Bosons at fillings 1/2, 3/2 and 6 of graphene's N = 1 Landau level, with dipolar repulsion

Spinless bosons on the infinite plane are confined to graphene's N = 1 Landau level, with ν particles per flux quantum. Lengths are in magnetic lengths. Parallel dipoles stand side by side in a frozen Gaussian transverse state with oscillator length 0.3. The net contact term is tuned to zero, and the rest falls as 1/r³. The pair potential is v(r) = (4/√π) ∫₀^∞ s² exp(−s²r²) ds/(1 + 0.18s²)^(3/2). The level's form factor is F = 1 − (1/4)x, with x = k². We bound ε, the least interaction energy per particle less the uniform mean field, in this projected model.

Bounds are rounded outwards: lower ones and their terms down, and upper ones (the trial states' energies) up. Gaps and percentages come from the printed numbers.

The guiding centres Rⱼ have a structure factor s = ⟨|Σⱼ exp(ik·Rⱼ)|²⟩/N ≥ 0, averaged over angles and without the mean density's peak. Write x = k² and [f] = ∫s f exp(−x/2) dx. A particle has on average aₘ = 2ν − 2(−1)ᵐ + [Lₘ] ≥ 0 partners of relative angular momentum m, with Laguerre's Lₘ(x). The statistics make aₘ = 0 for odd m. With U = (1 − (1/4)x)² v̂/(4π), ε = ε₀ + [U]/2, where ε₀ = −½∫U exp(−x/2) dx = −0.4717, rounded down. Since s ≥ 0, any W ≤ U has [W] ≤ [U]. A certificate is a W whose moment the constraints bound from below. Interval arithmetic proves each inequality for all x > 0.

ν = 1/2.
W = 0.0208L₀ − 0.0105L₁ − 0.0176L₃ + 0.0062L₅ + 0.0044L₆ + 0.0021L₇ = 0.0054 − 0.0088x + 0.1193x²/2 − 0.2059x³/6 + 0.1705x⁴/24 − 0.0767x⁵/120 + 0.0191x⁶/720 − 0.0021x⁷/5040 ≤ U

x | 0.5 | 1 | 2 | 3.6 | 7 | 11.1 | 19
U | 0.7878 | 0.5232 | 0.2026 | 0.0069 | 0.3123 | 1.443 | 4.937
W | 0.0120 | 0.0284 | 0.0467 | 0.0069 | 0.1885 | 1.435 | 4.752

So [W] = 0.09 − 0.0108ν + 0.0208a₀ + 0.0044a₆, and ε ≥ −0.4717 + 0.0423 = −0.4294.

ν = 3/2.
W = −0.0167L₁ − 0.0167L₃ + 0.0052L₅ + 0.0035L₆ + 0.0015L₇ = −0.0232 + 0.0093x + 0.0859x²/2 − 0.1578x³/6 + 0.131x⁴/24 − 0.0577x⁵/120 + 0.014x⁶/720 − 0.0015x⁷/5040 ≤ U

x | 0.5 | 1 | 2 | 3.8 | 7 | 11.7 | 19.2
U | 0.7878 | 0.5232 | 0.2026 | 0.0017 | 0.3123 | 1.657 | 5.041
W | −0.0108 | 0.0077 | 0.0300 | 0.0015 | 0.1922 | 1.651 | 4.849

So [W] = 0.0604 + 0.0464ν + 0.0035a₆, and ε ≥ −0.4717 + 0.0650 = −0.4067.

ν = 6.
W = −0.0112L₁ − 0.0137L₃ + 0.0028L₅ = −0.0221 + 0.0383x − 0.0131x²/2 − 0.0143x³/6 + 0.014x⁴/24 − 0.0028x⁵/120 ≤ U

x | 0.5 | 1 | 2 | 3.9 | 7 | 10 | 13.6
U | 0.7878 | 0.5232 | 0.2026 | 0.0004 | 0.3123 | 1.080 | 2.399
W | −0.0048 | 0.0078 | 0.0178 | 0.0002 | 0.1160 | 0.8226 | 2.392

So [W] = 0.0442 + 0.0442ν, and ε ≥ −0.4717 + 0.1547 = −0.3170.

From above, a condensate with one vortex in each cell of area 2π has ε = νΣU(G²) exp(−G²/2), over nonzero reciprocal vectors. The triangular lattice's first shells, of six each, have G² = 4π/√3 times 1, 3 and 4, where U = 0.3626, 6.426 and 10.77. The table sums all shells, unrounded, and its rectangular lattice is the best of 93 shapes tried.

State | ν = 1/2 | ν = 3/2 | ν = 6
triangular vortex lattice | 0.030 | 0.088 | 0.352
square vortex lattice | 0.024 | 0.072 | 0.286
rectangular vortex lattice, sides 1 : √3 | 0.013 | 0.039 | 0.155

Optimized lower bounds follow, first from the pair constraints up to a given m, and last with one group of them left out.

Constraints | ν = 1/2 | ν = 3/2 | ν = 6 | Time
s ≥ 0 alone | −0.472 | −0.472 | −0.472 | –
m ≤ 1 | −0.472 | −0.472 | −0.472 | 0.04 s
m ≤ 3 | −0.472 | −0.472 | −0.472 | 0.04 s
m ≤ 5 | −0.438 | −0.417 | −0.316 | 0.05 s
m ≤ 7 | −0.429 | −0.407 | −0.300 | 0.06 s
m ≤ 11 | −0.426 | −0.406 | −0.299 | 0.09 s
m ≤ 15 | −0.426 | −0.406 | −0.298 | 0.1 s
m ≤ 19 | −0.426 | −0.406 | −0.298 | 0.1 s
m ≤ 19 without the statistics' zeros | −0.467 | −0.472 | −0.472 | –
m ≤ 19 without aₘ ≥ 0 | −0.438 | −0.415 | −0.313 | –

With gaps relative to |ε₀|:
At ν = 1/2, −0.426 ≤ ε ≤ 0.013 (93%).
At ν = 3/2, −0.406 ≤ ε ≤ 0.039 (94%).
At ν = 6, −0.298 ≤ ε ≤ 0.155 (96%).

The first amplitudes at the relaxations' optima are uncertified, and 0 means under 0.0005.

m | 0 | 2 | 4 | 6
pseudopotential Vₘ | 0.654 | 0.159 | 0.0258 | 0.0114
ν = 1/2: aₘ with pair constraints | 0 | 1.58 | 5.18 | 0
in the best trial state | 1.34 | 1.77 | 3.51 | 0.31
ν = 3/2: aₘ with pair constraints | 2.60 | 5.39 | 12.31 | 0
in the best trial state | 4.02 | 5.31 | 10.53 | 0.93
ν = 6: aₘ with pair constraints | 14.52 | 21.82 | 44.19 | 0
in the best trial state | 16.07 | 21.24 | 42.11 | 3.71